Closed-form bounds for a C₂₃H₁₇ radical with four hexagons in the Hubbard model

The molecule is C₂₃H₁₇, with the SMILES [CH](C=Cc1ccccc1)c1c2ccccc2cc2ccccc12. Its 23 carbons, numbered in that order, have one π orbital each, and the 26 bonds are 1–2–…–9, 10–11–…–23, 1–10, 4–9, 10–23, 11–16 and 18–23. The Hamiltonian is H = −t Σ hᵢⱼ + U Σ nᵢ↑nᵢ↓, where hᵢⱼ = Σσ (c†ᵢσ cⱼσ + h.c.) hops along a bond. Here t = 1 and U = 3, so energies are in units of t.

We bracket E₀, the lowest energy of this finite lattice model with 23 π electrons, from the bond graph and its spectrum. Working figures are rounded, while bounds come from interval arithmetic.

Bounds are rounded outwards (lower ones down, upper ones up), and working figures to the nearest. Gaps and percentages come from the printed bounds.

The graph is bipartite, with the 12 atoms 1, 3, 5, 7, 9, 11, 13, 15, 17, 19, 21 and 23 on one sublattice and 11 on the other, so by Lieb's theorem the ground state has spin 1/2. Its adjacency matrix A has one zero eigenvalue, and the others are ±x, where y = x² solves y¹¹ − 26y¹⁰ + 290y⁹ − … − 336 = 0. So x = 2.4752, 2.1509, 2, 1.7321, 1.4142 (twice), 1 (four times) and 0.4970. Dropping the repulsion gives E₀ ≥ −2Σx ≥ −31.368.

Langer and Mattis's bound splits H − 17.25 by spin, into two copies of Tσ + 0.75Σsᵢ(nᵢσ − ½), where Tσ is one spin's hopping and sᵢ = 2nᵢ,−σ − 1 = ±1 is conserved. With s the diagonal matrix of those signs, each is at least −½tr√(A² + 0.5625 − 0.75(As + sA)). Changing sign on one sublattice reverses only the last term, so by concavity it can be dropped:
E₀ ≥ 17.25 − tr√(A² + 0.5625) ≈ 17.25 − 2(2.5863 + 2.2779 + 2.1360 + 1.8875 + 2×1.6008 + 4×1.2500 + 0.8997) − 0.75 = −19.4780, and the certified bound is E₀ ≥ −19.478.

Counting closed walks avoids the eigenvalues. From tr A² = 52, Jensen's inequality gives E₀ ≥ 17.25 − 23√(52/23 + 0.5625) ≥ −21.397. The graph has 26 bonds, 35 two-bond paths, 48 three-bond paths, six three-armed stars and four 6-cycles, so tr A⁴ = 2×26 + 4×35 = 192 and tr A⁶ = 2×26 + 12×35 + 6×48 + 12×6 + 12×4 = 880. The Gauss rule with these moments of y = x² has nodes at the roots of 107y² − 641y + 556, 1.0522 and 4.9384, with weights 15.8467 and 7.1533. It can only overestimate √(y + 0.5625), whose fourth derivative is negative, so E₀ ≥ −19.664, which recovers 90% of the 1.919 that Jensen lost.

For upper bounds, let the two spins fill the negative levels of −A with opposite staggered potentials ±Δ. At Δ = 0.8, with ω = √(x² + Δ²), each eigenvalue ±x contributes −x²/ω to the hopping energy and Δ/ω to the total staggered moment.

x | eigenvalues | ω | x²/ω | Δ/ω
2.4752 | 2 | 2.601 | 2.355 | 0.308
2.1509 | 2 | 2.295 | 2.016 | 0.349
2.0000 | 2 | 2.154 | 1.857 | 0.371
1.7321 | 2 | 1.908 | 1.572 | 0.419
1.4142 | 4 | 1.625 | 1.231 | 0.492
1.0000 | 8 | 1.281 | 0.781 | 0.625
0.4970 | 2 | 0.942 | 0.262 | 0.849
0.0000 | 1 | 0.800 | 0.000 | 1.000

The hopping energy is −27.296, and the moment per atom is m = 0.5461. Each atom's double occupancy is (1 − mᵢ²)/4, and uneven moments only lower the total, so this spin-density wave's repulsion is at most 17.25(1 − m²) ≈ 12.106, and E₀ ≤ −15.190. A self-consistent unrestricted determinant reaches −15.232, with |n↑ − n↓| = 0.65 (3), 0.64 (17), 0.63 (1), 0.60 (2), 0.59 (5, 9, 12, 15, 19, 22), 0.57 (7, 13, 14, 20, 21), 0.56 (6, 8), 0.51 (10), 0.48 (11, 23), 0.47 (4) and 0.46 (16, 18) on the atoms in brackets.

A product of singlets puts the six-electron ground state on the hexagons {4, 5, 6, 7, 8, 9}, {11, 12, 13, 14, 15, 16} and {18, 19, 20, 21, 22, 23} (at most −4.4333 each) and the two-electron one on 1–10 and 2–3 (1.5 − √6.25 = −1.0000 each), and leaves one electron on atom 17. The other six bonds average to zero, so E₀ ≤ −15.299.

With the product of singlets, −19.478 ≤ E₀ ≤ −15.299, a gap of 27% of that state's binding energy from separate atoms. The ground state is also a trial state at any other U′, with energy E₀ + (U′ − 3)D, where D = Σ⟨nᵢ↑nᵢ↓⟩. Langer and Mattis's bound is −31.368 at U′ = 0 and −10.052 at U′ = 9, so (−10.052 + 15.299)/6 ≤ D ≤ (−15.299 + 31.368)/3. The mean double occupancy D/23 therefore lies between 0.038 and 0.233.